Second-order bounds on the C3–C4 π bond order in o-quinone methide

o-Quinone methide, C₇H₆O, is the planar ring C(O)–C(CH₂)–CH–CH–CH–CH, numbered 1 to 6 in that order, with O7 on C1 and C8 on C2. The ring atoms lie on a circle in the yz plane, with z pointing from its centre to C1 and numbers increasing from +z towards +y, and outside bonds are radial (120° angles within substituents). It has C1–C2 = 1.51, C2–C3 = 1.46, C3–C4 = 1.36, C4–C5 = 1.45, C5–C6 = 1.36, C6–C1 = 1.47, C1–O7 = 1.23, C2–C8 = 1.35 and C–H = 1.09 Å. Ĥ is the Coulomb Hamiltonian of 8 π electrons (48 more are frozen) in 8 orbitals: π₁² π₂² π₃² π₄² of Hartree–Fock (RHF) in cc-pVDZ, and the 4 virtual π combinations closest to the STO-3G space. Its rounded integrals define a finite-basis problem, not the continuum one. Energies are in Eh, with totals counted from E(RHF) = −343.417 Eh. The Fock levels are π₁ −0.551, π₂ −0.462 (28% on O7), π₃ −0.402, π₄ −0.309, π₅ 0.112 (28% on C8), π₆ 0.273 (29% on C1), π₇ 0.286 (27% on C5) and π₈ 0.456 (19% each on C1 and C2). Percentages are uncertified weights of orbitals on atoms and, below, of vectors in excitations i → a of the RHF determinant (only the largest are listed).

ψ is the lowest of 1764 ¹A′ states (in Cs), and A is the C3–C4 π bond order, ½(u†v + v†u) summed over spin, for their atomic p_x orbitals u and v. Operators are projected on these states. Atomic orbitals are the valence STO-3G functions, projected on the active orbitals and Löwdin-orthogonalized. Enclose ⟨A⟩ in ψ with a width quadratic in the error of the trial states φ: Ritz vectors in the Hartree–Fock determinant's Krylov spaces. A sharp floor under the second level may be used. Bounds are rounded outwards. Widths are taken from the printed bounds; other table entries, intermediate steps and diagnostics use unrounded values.

As exceptions, shares of the width and ratios quoted in the text come from the printed numbers. The bound s on the sine of φ's angle to ψ is rounded up.

The one-electron matrix of A has the rounded eigenvalues −0.5, 0 (×6), 0.5. Filling the unrounded ones from either end with 4 pairs gives A₋ = −1 ≤ A ≤ A₊ = 1. The second ¹A′ level (43% π₄ → π₅), rounded down, is β = 0.148. A verified Cholesky factorization of Ĥ − β plus a rank-one term proves that only ψ lies below it (this step needs the whole matrix, and is not timed below). Let E and a be the means in φ, r = (Ĥ − E)φ, σ = ‖r‖ and f = (A − a)φ. By Temple and Eckart, the sine of φ's angle to ψ is at most s = σ/√(σ² + (β − E)²).

For x ⊥ φ, subtracting [Ĥ, |x⟩⟨φ| − |φ⟩⟨x|] from A leaves ⟨A⟩ unchanged since ψ is an eigenstate (the hypervirial theorem). In φ, the mean becomes a′ = a − 2⟨r, x⟩ and the spread ρ = ‖f − Kx‖, where K is Ĥ − E projected off φ. Splitting ψ along and across φ then puts ⟨A⟩ between a′ ∓ 2sρ + s²(A∓ − a′ ∓ 2σ‖x‖), and solving Kx ≈ f removes the term linear in s.

Krylov 8 has E = −0.1017 and σ = 0.007353, so s = 0.007353/√(0.007353² + 0.2497²) ≈ 0.0295. It has a = 0.83241, ‖f‖ = 0.4071 and ⟨r, f⟩ = 0.000202. On f, K has mean 0.68336 and root mean square 0.72415, so the best multiple is x = (0.68336/0.72415²) f = 1.30 f, with ρ = 0.4071×√(1 − (0.68336/0.72415)²) ≈ 0.135. With x minimizing ρ among m vectors f, Kf, …:
m | ms | ρ | ‖x‖ | a′ | 2sρ | lower | upper
0 | – | 0.407 | 0 | 0.83241 | 0.0240 | 0.806 | 0.857
1 | 5 | 0.135 | 0.531 | 0.83189 | 0.00793 | 0.822 | 0.840
2 | 13 | 0.0715 | 0.661 | 0.83161 | 0.00421 | 0.825 | 0.836
4 | 21 | 0.0279 | 0.751 | 0.83158 | 0.00164 | 0.8283 | 0.8334
8 | 32 | 0.00415 | 0.781 | 0.83139 | 0.000244 | 0.8295 | 0.8318
16 | 47 | 7.47×10⁻⁵ | 0.783 | 0.83135 | 4.40×10⁻⁶ | 0.8297 | 0.8316

At m = 16 the bounds are 0.83135 − 4.40×10⁻⁶ − 0.000866×(1.831 + 0.012) and 0.83135 + 4.40×10⁻⁶ + 0.000866×(0.169 + 0.012). The two terms in ρ are then 0.46% of the width, against 94% at m = 0. The last x is 13% π₄ → π₇, 11% π₄² → π₅² and 10% π₃ → π₆, and its largest contributions to a′ − a are −0.00060 (π₄ → π₇), −0.00046 (π₃ → π₅) and −0.00029 (π₃ → π₆).

Diagonalization gives 0.831307, from which these errors are counted. Each row uses the first m within 15% of its best width, and the last column divides its width by 0.0556, the distance from RHF's 0.8869 to the uncertified true 0.8313 (A₋ or A₊ marks a bound no better than that):
φ | dimension | σ | s | error of a | of the last a′ | width at m = 0 | m used | lower | upper | relative width
RHF | 1 | 0.278 | 0.883 | 0.056 | 0.073 | 2.0 | 0 | A₋ | A₊ | 36
Krylov 2 | 2 | 0.126 | 0.478 | 0.020 | 0.014 | 0.90 | 4 | 0.35 | 0.95 | 11
Krylov 4 | 4 | 0.0388 | 0.155 | 0.00071 | 0.0017 | 0.31 | 8 | 0.786 | 0.841 | 0.99
Krylov 6 | 6 | 0.0163 | 0.0651 | 0.0011 | 0.00030 | 0.12 | 8 | 0.8232 | 0.8332 | 0.18
Krylov 8 | 8 | 0.00735 | 0.0295 | 0.0011 | 3.9×10⁻⁵ | 0.051 | 16 | 0.8297 | 0.8316 | 0.034
Krylov 12 | 12 | 0.000929 | 0.00372 | 0.00014 | 4.3×10⁻⁷ | 0.0062 | 16 | 0.831281 | 0.831311 | 0.00054

For RHF the commutator gains less than 15%. From Krylov 2 to Krylov 12, s falls 130-fold, the plain width 150-fold and the corrected one 20000-fold. The RHF value, 0.8868875, is first excluded by Krylov 4, and Krylov 12 proves that correlation in this space lowers ⟨A⟩ by 0.055576 to 0.055607. Of the uncertified shift, −0.0556, changes of occupation (chiefly π₃ −0.071, π₄ −0.111, π₅ +0.125, π₆ +0.065 and π₇ +0.064) supply −0.0675. The other 0.0119 is off-diagonal, A_pq times the density matrix, with its largest terms from π₄–π₅ (2×0.0263×0.0795 ≈ 0.0042), π₂–π₄ (2×0.212×0.00728 ≈ 0.0031) and π₄–π₇ (2×0.0711×0.0160 ≈ 0.0023).